Bounds from concavity in the Hubbard model on the plaquette ladder at n = 1

Spin-½ electrons move on an infinite one-dimensional lattice with sites A, B, C and D in each cell. Each cell's bonds, with the far end's cell offset in brackets, are of three types:
  α (in plaquettes): A–B, C–D, with t = 1
  β (in plaquettes): A–C, B–D, with t = 1
  γ (between plaquettes): B–A(1), D–C(1), with t = 0.7
Each site has three bonds.

  H = −Σ_bonds t T_ij + Σ_sites (U/2) q_i²,

with T_ij = Σ_σ (c†_iσ c_jσ + h.c.) and q_i = n_i − 1. Here U = 4. There is n = 1 electron per site, and e is the ground-state energy per site. Let x = 0.7 be the hopping on the γ bonds. What do energy bounds at other values of x prove about w = ⟨∂H/∂x⟩ per site, in any ground state at x = 0.7?

Bounds on e and w are rounded outwards (lower ones down, upper ones up). Gaps come from the printed numbers.

Here w = −0.5⟨T_ij on γ bonds⟩, averaged over equivalent terms. The ground state at x = 0.7 is a trial state at any other x, so e(x) ≤ e(0.7) + (x − 0.7)w. A lower bound at a larger x therefore limits w from below, and one at a smaller x from above.

Lower bounds come from Anderson's argument. In a symmetry-averaged state equivalent terms have equal means, so one cell of H has the same mean as any cluster operator h with the same total coefficient for each type of term. That mean is at least the lowest level of h over all particle numbers. All sites are equivalent. The coefficients are optimized on the sites A0 B0 D0 A1, and then on A0 B0 C0 D0 A1 B1 C1 D1, there with T_ij and S_i·S_j allowed on further pairs (S_i the spin at i), in 2 s a point. Sites are named by position, so B1 is site B of cell 1. Upper bounds are from matrix-product states of bond dimension up to 56. The gap between the two is given relative to the energy that the upper bound gains over uncorrelated sites, filled at random so as to minimize just the on-site terms. These have energy 0.

At x = 0.7, with sites numbered from 1 as listed, the coefficients on four sites round to
  h = −2 T_12 − 2 T_23 − 1.4 T_24 + 0.37 q_1² + 7.32 q_2² + 0.37 q_3² − 0.06 q_4².
With 0, 1, 2, … electrons the lowest levels are about 8.00, −0.53, −3.22, −3.455, −3.455, −3.455, −3.22, −0.53, 8.00. The proved minimum gives e ≥ −3.4553/4 ≥ −0.864.

At x = 1.4, the coefficients on four sites round to
  h = −2 T_12 − 2 T_23 − 2.8 T_24 + 7.46 q_2² + 0.54 q_4².
The levels are about 8.00, −1.23, −4.76, −4.897, −4.897, −4.897, −4.76, −1.23, 8.00. The proved minimum gives e ≥ −4.8973/4 ≥ −1.225.

The table's other lower bounds, including all those on 8 sites, come from separate certificates that are not shown. Unless stated otherwise, what follows uses the better lower bound in each row.
x | lower bound, 4 sites | lower bound, 8 sites | upper bound | gap
0 | −0.721 | −0.526 | – | –
0.175 | −0.730 | −0.533 | – | –
0.35 | −0.758 | −0.553 | −0.540 | 2.4%
0.525 | −0.803 | −0.591 | – | –
0.7 | −0.864 | −0.647 | −0.602 | 7.5%
1.05 | −1.026 | −0.803 | – | –
1.4 | −1.225 | −1.012 | −0.905 | 12%
2.1 | −1.715 | −1.537 | – | –
2.8 | −2.286 | −2.139 | – | –

The chords from x = 0.7 are:
  to 0: w ≤ (−0.602 + 0.526)/0.7 ≤ −0.108
  to 0.175: w ≤ (−0.602 + 0.533)/0.525 ≤ −0.131
  to 0.35: w ≤ (−0.602 + 0.553)/0.35 ≤ −0.140
  to 0.525: w ≤ (−0.602 + 0.591)/0.175 ≤ −0.062
  to 1.05: w ≥ (−0.803 + 0.602)/0.35 ≥ −0.575
  to 1.4: w ≥ (−1.012 + 0.602)/0.7 ≥ −0.586
  to 2.1: w ≥ (−1.537 + 0.602)/1.4 ≥ −0.668
  to 2.8: w ≥ (−2.139 + 0.602)/2.1 ≥ −0.732
So −0.575 ≤ w ≤ −0.140, from x = 1.05 and 0.35. The trial state has −0.268 (uncertified). With four sites the range is −0.795 to 0.170. The short chord to 0.525 is not the best, and over so small a step the gap 0.045 amounts to 0.26 in w.

At x = 0.35 the best chords go to 0.525 and 0: w ≥ (−0.591 + 0.540)/0.175 ≥ −0.292 and w ≤ (−0.540 + 0.526)/0.35 ≤ −0.040, against −0.094 in the trial state.
At x = 1.4 the best chords go to 2.8 and 0.7: w ≥ (−2.139 + 0.905)/1.4 ≥ −0.882 and w ≤ (−0.905 + 0.647)/0.7 ≤ −0.368, against −0.594 in the trial state.
Thus w falls by at least 0.076 from x = 0.35 to 1.4. Concavity also fills in the table: e(0.875) is at least the average of −0.647 and −0.803, so at least −0.725, and at most −0.602 + 0.175 × (−0.140) ≤ −0.626.